13 repelling beads joined by 15 springs into two beads bridged by strands of 2, 4, 4 and 5 springs

Classical beads a to m move in a plane. Each of the springs ab, af, bc, bi, bm, cd, de, dg, dj, ef, gh, hi, jk, kl, lm has the energy r²/2, and each of the 78 pairs of beads adds 1/r, r being their distance. Springs can cross. Enclose the lowest energy E₀.

Bounds are rounded outwards (lower ones down, upper ones up), the best c down, and energies in other dimensions up. Unless stated otherwise, gaps come from the printed bounds.

For any w > 0, 1/r ≥ m(w) − wr²/2 with m = (3/2)w^(1/3), and equality at w = 1/r³. Giving each pair a weight w leaves Σ m(w) plus a quadratic form in the positions, with the matrix Ω = L − L(w), where L is the springs' graph Laplacian and L(w) that of the weights. So Ω ⪰ 0 proves E₀ ≥ Σ m(w).

Equal weights. The degrees are 2, 4, 2, 4, 2, 2, 2, 2, 2, 2, 2, 2, 2, and det(λ − L) = λ(λ − 2)(λ² − 4λ + 2)(λ⁴ − 11λ³ + 40λ² − 55λ + 24)(λ⁵ − 13λ⁴ + 60λ³ − 121λ² + 102λ − 26). Its lowest nonzero root, 0.4364, must cover the eigenvalue 13w of L(w), so w = 0.03356 (rounded down) and E₀ ≥ 37.73.

Paths. There are 15, 23, 25, 15 pairs at graph distances D = 1, 2, 3, 4. Try w = c/D³. By Cauchy–Schwarz a pair's r² is at most D times the sum of r² along a shortest path, so it loads each spring there by c/D², shared equally among such paths. The loads, divided by c, are
bm dj: 1 + 4/4 + 7/9 + 6/16 = 3.1528
ab bi de dg: 1 + 4/4 + (11/2)/9 + (9/2)/16 = 2.8924
bc cd: 1 + 4/4 + 6/9 + (8/3)/16 = 2.8333
jk lm: 1 + 2/4 + 5/9 + 4/16 = 2.3056
af ef gh hi: 1 + 2/4 + (7/2)/9 + (19/6)/16 = 2.0868
kl: 1 + 2/4 + 3/9 + 4/16 = 2.0833
Loads up to 1 keep Ω ⪰ 0, so c ≈ 0.3172. The unrounded c gives m ≈ 1.02296, 0.51148, 0.34099, 0.25574 and E₀ ≥ 39.46. Testing Ω directly allows c = 0.4433, for 44.12.

Free weights. E is convex in the Gram matrix of the beads, so its minimum in 12 dimensions is easy to find, and its unrounded distances give the best w, here rounded down.
pairs | D | r | w | m | r in 2D
ab bi de dg | 1 | 1.568 | 0.259 | 0.9561 | 1.44–2.15
af ef gh hi | 1 | 1.334 | 0.421 | 1.1242 | 1.13–1.33
bc cd | 1 | 1.335 | 0.419 | 1.1224 | 1.08
bm dj | 1 | 1.633 | 0.229 | 0.9177 | 1.70
jk lm | 1 | 1.385 | 0.376 | 1.0826 | 1.37
kl | 1 | 1.321 | 0.433 | 1.1348 | 1.29
ac ce cg ci | 2 | 2.073 | 0.112 | 0.7230 | 1.91–2.50
ae gi | 2 | 2.246 | 0.0882 | 0.6677 | 1.75
ai eg | 2 | 2.613 | 0.056 | 0.5739 | 2.85
am ej gj im | 2 | 2.798 | 0.0456 | 0.5359 | 2.62–3.66
bd | 2 | 2.446 | 0.0682 | 0.6128 | 2.03
bf bh df dh | 2 | 2.592 | 0.0574 | 0.5786 | 2.05–3.41
bl dk | 2 | 2.810 | 0.045 | 0.5335 | 2.87
cj cm | 2 | 2.225 | 0.0907 | 0.6739 | 1.86
jl km | 2 | 2.400 | 0.0723 | 0.6249 | 2.31
ad be bg di | 3 | 2.820 | 0.0445 | 0.5316 | 1.51–3.32
ah eh fg fi | 3 | 3.428 | 0.0248 | 0.4374 | 2.45–4.18
al ek gk il | 3 | 3.843 | 0.0176 | 0.3902 | 3.97–4.46
bj dm | 3 | 3.127 | 0.0326 | 0.4792 | 2.88
bk dl | 3 | 3.335 | 0.0269 | 0.4494 | 3.29
cf ch | 3 | 2.439 | 0.0689 | 0.6149 | 2.91
ck cl | 3 | 2.861 | 0.0426 | 0.5239 | 2.55
fj fm hj hm | 3 | 3.720 | 0.0194 | 0.4030 | 3.58–4.76
jm | 3 | 2.907 | 0.0407 | 0.5160 | 2.68
ag ei | 4 | 3.445 | 0.0244 | 0.4351 | 1.16–4.41
aj em gm ij | 4 | 3.789 | 0.0183 | 0.3953 | 3.21–4.32
ak el gl ik | 4 | 4.211 | 0.0133 | 0.3554 | 4.29–4.63
fh | 4 | 3.815 | 0.018 | 0.3931 | 3.67
fk fl hk hl | 4 | 4.456 | 0.0113 | 0.3366 | 4.87–5.33
Ω has the diagonal 0.875, 2.458, 0.31, 2.458, 0.875, 0.845, 0.875, 0.845, 0.875, 0.992, 0.92, 0.92, 0.992, and exact elimination finds only the positive pivots 0.875, 1.83, 0.166, 0.571, 0.588, 0.003, 0.507, 0.236, 0.005, 0.158, 0.01, 0.009. So E₀ ≥ 47.12. Weights of 14 digits (0.02 s) give 47.15, and with the best of 150 descents in 2D,
47.15 ≤ E₀ ≤ 49.49.

Relative to the upper bound, the gap is 24% with equal weights, 20% with paths, 11% with the best c and 4.7% with free weights. The relaxed optimum spans 4 dimensions (numerically), with Σx² = 25.4, 14.1, 13.1, 0.535 along its principal axes. The trial has Σx² = 34.3, 23.6. Of the gap, from unrounded values, 12.2% is the quadratic form Ω, and the tangents lose 87.8%, led by the rows of ag (20.4%), ad (16.7%) and ab (9.9%). The best energies found in 1D (69.82) and in 3D (47.18) obey the same bound.